From density inequalities to an energy bound: Fm⁵⁶⁺

Fm⁵⁶⁺ (ruthenium-like fermium) has 44 electrons and a fixed nucleus, with H = Σᵢ(−½∇ᵢ² − 100/rᵢ) + W (continuum, nonrelativistic, atomic units), where W sums 1/rᵢⱼ over 946 pairs. A state with density ρ has kinetic energy T ≥ K∫ρ^(5/3) with K = 2.235 (Lieb–Thirring, with Frank, Hundertmark, Jex and Nam's constant), and ⟨W⟩ ≥ D(ρ) − C∫ρ^(4/3) with C = 1.68 (Lieb–Oxford), where D is the Hartree energy. Use them to bound Fm⁵⁶⁺'s lowest energy E.

Bounds are rounded outwards (lower ones down, upper ones up). Gaps and percentages come from the printed numbers.

The Hartree–Fock determinant [Kr] 4d⁸ ³F gives E ≤ −28953. It has T = 28953 against K∫ρ^(5/3) = 21429, and a repulsion 373 below its Hartree energy against the allowance C∫ρ^(4/3) = 812 (ρ spherically averaged). So Lieb–Thirring gives away 7524, or 26% of T, and Lieb–Oxford 439.

Without W, Lieb–Thirring gives E ≥ −1.471 × 100² × 44^(1/3) ≥ −51932, where the exact shells give −100²(2/2 + 8/8 + 18/18 + 16/32) ≥ −35000. To keep W, use D(ρ) ≥ ∫Vρ − D(σ), which drops D(ρ − σ) ≥ 0. Here σ is a sum of Gaussians of charges q and radii a, with the potential V = Σq erf(r/a)/r. Then E ≥ 44μ − D(σ) + ∫min[Kρ^(5/3) − Cρ^(4/3) − (100/r − V + μ)ρ], minimized over ρ at each point. With (q, a) = (0.53, 0.0035), (3.3, 0.017), (11.5, 0.052), (28.7, 0.14) and μ = −160, E ≥ −44263. That is still 9263 below the bare shells.

Instead, apply Lieb–Thirring only to a share ε of T, just to tame the concave term, and keep the rest exact. As f(ρ) = εKρ^(5/3) − Cρ^(4/3) ≥ −C²ρ/(4εK), that costs about εT + 44C²/(4εK) = 28953ε + 13.9/ε, which suggests ε ≈ 0.022. The full bound is best at ε = 0.022, which leaves 44 electrons in h = −0.489∇² − 100/r + V − C²/(0.088K), a shift of about 14.4. Then (q, a) = (1.2, 0.0085), (4.9, 0.033), (15.5, 0.088), (22.5, 0.23) gives D(σ) ≤ 5934.9 (the unrounded sum of self-energies near 67.6, 290, 1089, 878 and cross terms near 195, 237, 132, 912, 535, 1598) and, per electron, the lower bounds 1s² −4574.5, 2s² −901.5, 2p⁶ −877.2, 3s² −318.7, 3p⁶ −307.2, 3d¹⁰ −285.9, 4s² −157.5, 4p⁶ −152.2, 4d⁸ −142.6, so E ≥ −23923.8 − 5934.9 ≥ −29859.

A better line under f is a tangent to its convex envelope g, taken at the local value of σ: f(ρ) ≥ g(σ) + g′(σ)(ρ − σ). For ε = 0.03, g = f above ρ = (C/(2εK))³ = 1966, where the determinant has about 12 electrons. Now h = −0.485∇² − 100/r + V + g′(σ), with (q, a) = (0.16, 0.0045), (1.2, 0.01), (5.1, 0.035), (15.3, 0.089), (22.4, 0.23). The tables give its terms at a few radii (adding V's parts as rounded), and then its filled levels beside the unscreened ones.

r | σ | V | g′(σ)
0.01 | 105000 | 16 + 101 + 160 + 193 + 110 = 580 | 143
0.02 | 23400 | 8 + 60 + 148 + 191 + 110 = 517 | 27.4
0.05 | 5930 | 3 + 24 + 98 + 175 + 108 = 408 | −3.93
0.1 | 1380 | 2 + 12 + 51 + 136 + 103 = 304 | −10.5
0.2 | 180 | 0.8 + 6.0 + 25.5 + 76.4 + 87.5 = 196.2 | −10.5
0.5 | 2.93 | 0.3 + 2.4 + 10.2 + 30.6 + 44.7 = 88.2 | −10.5

subshell | electrons | −100²/(1.94n²) | determinant's orbital energy | level ≥
1s | 2 | −5155 | −4526 | −4474.2
2s | 2 | −1289 | −895 | −889.9
2p | 6 | −1289 | −871 | −868.8
3s | 2 | −573 | −311 | −314.1
3p | 6 | −573 | −299 | −303.7
3d | 10 | −573 | −278 | −283.9
4s | 2 | −322 | −147 | −153.8
4p | 6 | −322 | −141 | −148.8
4d | 8 | −322 | −132 | −139.6

With D(σ) ≤ 5965.9 (the unrounded sum of self-energies near 2.27, 57.4, 296, 1049, 870 and cross terms near 19.8, 26.1, 31.0, 17.6, 190, 231, 132, 921, 554, 1568) and ∫[σg′(σ) − g(σ)] ≤ 210.9, E ≥ −23547.6 − 5965.9 − 210.9 ≥ −29725. Other shares, with σ refitted, give:

ε | constant shift: E ≥ | tangent: E ≥ | gain
0.007 | −30769 | −30768 | 1
0.01 | −30261 | −30251 | 10
0.06 | −30639 | −29879 | 760
0.1 | −31897 | −30192 | 1705

Evaluating each step in the determinant splits the gap (uncertified):

step | constant, ε = 0.022 | tangent, ε = 0.03
Lieb–Oxford | 439 | 439
Lieb–Thirring on εT | 166 | 226
replacing f by a line | 291 | 99
D(ρ − σ) | 1 | 1
the rest (orbital relaxation, mesh and rounding) | 9 | 7

The pointwise, constant and tangent bounds miss the determinant by 53%, 3.1% and 2.7% of its energy. In the last, Lieb–Oxford causes 57% of the gap. The bound −29725 closes 87% of the bare shells' gap. Onsager's smearing, which needs no share of T, gives the best bound, E ≥ −29308. The pointwise, constant and tangent bounds took 0.6, 0.9 and 5 seconds, but the constant one started from the σ of Onsager's bound, which took 3.